²⁷Al in Elliott's model with Majorana exchange and pairing: Casimir bounds

²⁷Al is modelled as five protons and six neutrons in the sd shell, a finite basis of six oscillator orbitals, outside ¹⁶O. In MeV,
H = −0.05 Q·Q − M − 0.4 P,
where Q = Σ √(16π/5) r²Y₂ is Elliott's quadrupole operator within the shell (oscillator length 1), M sums the exchange of positions over all pairs, and P is isovector pairing, which has the eigenvalue 6 on one fully coherent L = S = 0 pair. Bound the ground-state energy E.

After allowing for any numerical error, bounds are rounded outwards (lower ones down, upper ones up). Gaps come from the printed numbers.

E is at least the sum of the terms' separate minima, which group theory bounds. Q·Q = 4C − 3L(L + 1) ≤ 4C, with the SU(3) Casimir C = λ² + μ² + λμ + 3λ + 3μ. The orbital symmetry is a Young diagram of 11 boxes, with at most four columns (for the four spin–isospin states). Its greatest C comes from giving its rows to orbitals (n_z, n_x, n_y) in an extreme order, with λ = Σ(n_z − n_x) and μ = Σ(n_x − n_y). For [4 4 3],
4·(2,0,0) + 4·(1,1,0) + 3·(1,0,1) = (15, 4, 3), so (λ, μ) = (11, 1) and C = 169.
Another order gives 4·(2,0,0) + 4·(1,1,0) + 3·(0,2,0) = (12, 10, 0), so (λ, μ) = (2, 10) and C = 160.
M is fixed by the diagram, as pairs in a row minus pairs in a column: 15 − 10 = 5.
The best eight of the 16 diagrams are:
diagram | quanta | (λ, μ) | C | M | −0.2 C − M
[4 4 3] | (15, 4, 3) | (11, 1) | 169 | 5 | −38.8
[4 4 2 1] | 4·(2,0,0) + 4·(1,1,0) + 2·(1,0,1) + (0,2,0) = (14, 6, 2) | (8, 4) | 148 | 2 | −31.6
[4 3 3 1] | 4·(2,0,0) + 3·(1,1,0) + 3·(1,0,1) + (0,2,0) = (14, 5, 3) | (9, 2) | 136 | 0 | −27.2
[4 4 1 1 1] | 4·(2,0,0) + 4·(1,1,0) + (1,0,1) + (0,2,0) + (0,1,1) = (13, 7, 2) | (6, 5) | 124 | −1 | −23.8
[4 3 2 2] | 4·(2,0,0) + 3·(1,1,0) + 2·(1,0,1) + 2·(0,2,0) = (13, 7, 2) | (6, 5) | 124 | −2 | −22.8
[4 3 2 1 1] | 4·(2,0,0) + 3·(1,1,0) + 2·(1,0,1) + (0,2,0) + (0,1,1) = (13, 6, 3) | (7, 3) | 109 | −4 | −17.8
[3 3 3 2] | 3·(2,0,0) + 3·(1,1,0) + 3·(0,2,0) + 2·(1,0,1) = (11, 9, 2) | (2, 7) | 94 | −5 | −13.8
[4 2 2 2 1] | 4·(2,0,0) + 2·(1,1,0) + 2·(1,0,1) + 2·(0,2,0) + (0,1,1) = (12, 7, 3) | (5, 4) | 88 | −7 | −10.6

The SO(5) quasi-spin Casimir gives P = (11 − v)(19 − v)/8 + [t(t + 1) − T(T + 1)]/2, when v nucleons of isospin t are unpaired. For T ≥ 1/2, its greatest values are 45/2 at (v, t, T) = (1, 1/2, 1/2), 21 at (1, 1/2, 3/2), 37/2 at (1, 1/2, 5/2), 35/2 at (3, 3/2, 1/2) and 16 at (3, 1/2, 1/2). Together, E ≥ −38.8 − 0.4·(45/2) = −47.8 MeV.

The density-matrix conditions DQG (⟨O†O⟩ ≥ 0 for O quadratic in the nucleon operators) and T1, T2 (⟨O†O + OO†⟩ ≥ 0 for cubic O), averaged over isospin with ⟨T²⟩ ≥ 3/4, treat the terms together. The caps Q·Q ≤ 676, M ≤ 5 and P ≤ 45/2 can be added to them. Gaps to the best upper bound are shares of the quadrupole energy's cap, 33.8 MeV, and the relaxations' means are uncertified.
method | bound | gap | ⟨Q·Q⟩ | ⟨M⟩ | ⟨P⟩ | time
separate minima | ≥ −47.80 | 16% | – | – | – | –
DQG | ≥ −65.98 | 70% | 1010.52 | 6.48 | 22.43 | 80 ms
DQG, caps | ≥ −47.80 | 16% | 676.00 | 5.00 | 22.50 | 70 ms
DQG, T1, T2 | ≥ −47.42 | 15% | 692.72 | 6.14 | 16.60 | 0.8 s
DQG, T1, T2, caps | ≥ −45.99 | 11% | 666.82 | 5.00 | 19.12 | 0.8 s
Hartree–Fock | ≤ −38.26 | – | 605.30 | 5.00 | 7.50 | 0.1 s
diagonalization | ≤ −42.42 | – | 663.36 | 4.94 | 10.81 | 8 s

The DQG optimum exceeds Q·Q's cap by 334.52 and M's cap by 1.48. Adding one cap alone raises its bound to −50.61 for Q·Q and −63.25 for M, and the other changes nothing to these digits. With T1 and T2, the optimum exceeds Q·Q's cap by 16.72 and M's cap by 1.14. In the best trial state, the terms fall short of their caps by 0.05·(676 − 663.36) ≈ 0.63 MeV (Q·Q), 1·(5 − 4.94) ≈ 0.06 MeV (M) and 0.4·(22.5 − 10.81) ≈ 4.68 MeV (P). In all, −45.99 ≤ E ≤ −42.42 MeV, with the lower bound from the row for DQG, T1, T2 and caps, whose own certificate isn't printed. Any other diagram raises the separate minima by at least 7.2, and E is at most 5.38 above them, so the ground state has weight at least 1 − 5.38/7.2 ≥ 0.25 in [4 4 3].